A bulk donor with uniaxial chiral spin–orbit coupling

In effective atomic units, H = ½p² + 0.4(σ_xp_x + σ_yp_y) + 0.2σ_zp_z − 1/r, with Pauli matrices σ. Enclose E, the lowest level with J_z = L_z + σ_z/2 = 1/2, in the 3D continuum.

Bounds are rounded outwards (lower ones down, upper ones up), and each ε up to which W ≥ 0 is proved is rounded down. Gaps and percentages come from the printed numbers.

Without the attraction, H₀ has the lowest band ½p² − √((0.4p_x)² + (0.4p_y)² + (0.2p_z)²). Its minimum is at |p| = 0.4, where the energy is E₀ = −0.4²/2 = −0.08.

Absorbing the coupling into a matrix gauge field costs at most (0.04 + 0.16 + 0.16)/2, so the diamagnetic inequality gives E ≥ −0.5 − 0.18 = −0.68. Giving 0.355p² to the attraction puts its lowest level in this sector, n = 1, at −0.5/0.71. Then the band of H₀ − 0.355p² starts at −0.4²/0.58 = −8/29. Together, E ≥ −0.9801. From above, the trial function e^(−λr) with nℓ, m, spin = 1s, 0, ↑ has ⟨H⟩ = 0.5λ² − λ, and λ = 1 gives E ≤ −0.5.

To prove E ≥ ε, show that H − ε has no negative eigenvalue. For a share t of the kinetic energy, write H − ε = [t(p² + λ²)/2 − 1/r] + W. The bracket is diagonal in the Sturmians, which are Coulomb functions with the common exponent λ and ⟨1/r⟩ = 1, here times i^ℓ. Its entries are tλn − 1, with n = radial nodes + ℓ + 1, so only the first few are negative. If W ≥ 0, then W ≥ WP(PWP)⁻¹PW for any projector P (Aronszajn), and with P on a few Sturmians that leaves a finite matrix. For one function φ, with w = ⟨s, Wφ⟩ on each Sturmian s, the determinant changes sign, so that one negative eigenvalue is lifted, if ⟨φ, Wφ⟩ + Σw²/(tλn − 1) < 0. Sturmians left out of a table have w = 0.

Take t = 0.65, λ = 1.2 and ε = −0.697. Then the band of H₀ − 0.325p² starts at −0.4²/0.7 = −8/35. That is at least ε + tλ²/2 = −0.229, so W ≥ 0. For the single Sturmian φ with nℓ, m, spin = 1s, 0, ↑,
  Wφ = [0.42/r − 0.023 + 0.4(σ_xp_x + σ_yp_y) + 0.2σ_zp_z]φ.
The table has each operator's element between s and φ at λ = 1. By scaling, w is their sum with the weights −0.023/1.2 ≈ −0.019167, 0.4 and 0.2, plus 0.42 for s = φ.
s (nℓ, m, spin) | overlap | σ_xp_x + σ_yp_y | σ_zp_z | w | tλn − 1 | w²/(tλn − 1)
1s, 0, ↑ | 1 | 0 | 0 | 0.4008 | −0.22 | −0.7302
2s, 0, ↑ | −√2/2 | 0 | 0 | 0.01355 | 0.56 | 3.3e-4
2p, 1, ↓ | 0 | −1 | 0 | −0.4000 | 0.56 | 0.2857
2p, 0, ↑ | 0 | 0 | √2/2 | 0.1414 | 0.56 | 0.03570
The last column and ⟨φ, Wφ⟩ = 0.4008 add up to −0.0077 < 0. That lifts the bracket's only negative entry, so E ≥ −0.697.

A mixture φ = Σ c·s does better, at t = 0.61, λ = 1.2 and ε = −0.661. Then the band of H₀ − 0.305p² starts at −0.4²/0.78 = −8/39. That covers ε + tλ²/2 = −0.2218. With ⟨X⟩ for ⟨s, Xφ⟩ at λ = 1.2,
  w = ⟨s, Wφ⟩ = 0.468·n·c − 0.059⟨1⟩ + 0.4⟨σ_xp_x + σ_yp_y⟩ + 0.2⟨σ_zp_z⟩.
s (nℓ, m, spin) | c | ⟨1⟩ | ⟨σ_xp_x + σ_yp_y⟩ | ⟨σ_zp_z⟩ | w | tλn − 1 | w²/(tλn − 1)
1s, 0, ↑ | 10 | 8.333 | −3.000 | −0.7071 | 2.847 | −0.268 | −30.24
2s, 0, ↑ | 0 | −5.893 | 0 | 0 | 0.3477 | 0.464 | 0.2606
2p, 1, ↓ | 3 | 5.000 | −10.00 | 0 | −1.487 | 0.464 | 4.765
2p, 0, ↑ | −1 | −1.667 | 0 | 7.071 | 0.5766 | 0.464 | 0.7165
3s, 0, ↑ | 0 | 0 | 1.732 | 0.4082 | 0.7744 | 1.196 | 0.5014
3p, 1, ↓ | 0 | −2.500 | 0 | 0 | 0.1475 | 1.196 | 0.018
3p, 0, ↑ | 0 | 0.8333 | 0 | 0 | −0.04916 | 1.196 | 0.0020
3d, 1, ↓ | 0 | 0 | 1.4142 | −3.0000 | −0.03432 | 1.196 | 9.8e-4
3d, 0, ↑ | 0 | 0 | 2.4495 | −1.1547 | 0.7489 | 1.196 | 0.4689
Here Σ cw = 23.43 and the last column sums to −23.51. Their total is negative, so E ≥ −0.661.

Now P takes all Sturmians with n ≤ N. The upper bound is Rayleigh–Ritz's in the same shells, with its own λ, and both are checked in interval arithmetic.
N | functions | λ | t | lower | upper | gap/binding | seconds, given λ
1 | 1 | 1.2 | 0.65 | −0.697 | −0.50 | 0.34 | 0.008
2 | 4 | 1.1 | 0.67 | −0.6585 | −0.6501 | 0.015 | 0.008
3 | 9 | 1.1 | 0.675 | −0.65597 | −0.65537 | 0.0010 | 0.009
5 | 25 | 1.1 | 0.675 | −0.65584606 | −0.65584491 | 2.0e-6 | 0.01
7 | 49 | 1.1 | 0.67 | −0.6558458519 | −0.6558458499 | 3.5e-9 | 0.01
The binding energy obeys 0.5758458499 ≤ E₀ − E ≤ 0.5758458519, and relative gaps use its lower end. The earlier lower bounds fall short of the best upper one by 4.2% (diamagnetic inequality), 56% (shared kinetic energy), 7.1% (one-function projection) and 0.90% (mixture).

Perturbation theory from −1/2 adds −0.18 (ℓ = 1) at second order. Its total, −0.6800, is below the best lower bound by 4.2% of the binding energy.

At N = 3 and λ = 1.1, a small t leaves more Sturmians with tλn < 1, and a large t makes W ≥ 0 fail sooner:
t | 1/(tλ) | W ≥ 0 is proved up to ε = | lower
0.07 | 13.0 | −0.1284 | none found
0.2 | 4.55 | −0.2210 | none found
0.4 | 2.27 | −0.3754 | −0.6572
0.675 | 1.35 | −0.6546 | −0.65597
0.83 | 1.10 | −0.9728 | −0.973

The best Ritz function's moments (uncertified), with the first trial's in brackets, are ⟨1/r⟩ ≈ 1.03 (1.00), ⟨r⟩ ≈ 1.44 (1.50), ⟨σ_xp_x + σ_yp_y⟩ ≈ −0.634 (0), ⟨σ_zp_z⟩ ≈ −0.132 (0) and ⟨σ_z⟩ ≈ 0.657 (1.00). The weights of ℓ = 0, 1 and 2 are 0.8074, 0.1890 and 0.0033, with the rest at higher ℓ.

Varying a factor on the coupling:
factor | E₀ | binding at least | at most
0.3 | −0.0072 | 0.50870 | 0.50871
0.7 | −0.0392 | 0.54191 | 0.54192
1 | −0.08 | 0.57584 | 0.57585
1.4 | −0.1568 | 0.62557 | 0.62560

The sector's lowest level of H + g(σ_xp_x + σ_yp_y) is concave in g, and its slope is the mean ⟨σ_xp_x + σ_yp_y⟩. So the chords between lower bounds at ±g and E ≤ −0.6558458499 enclose that mean.
g | lower at g | lower at −g | mean ≥ | ≤
0.1 | −0.7252321436 | −0.5989117498 | −0.70 | −0.56
0.01 | −0.6622471125 | −0.6495687292 | −0.641 | −0.627
0.001 | −0.6564804149 | −0.6552125302 | −0.6346 | −0.6333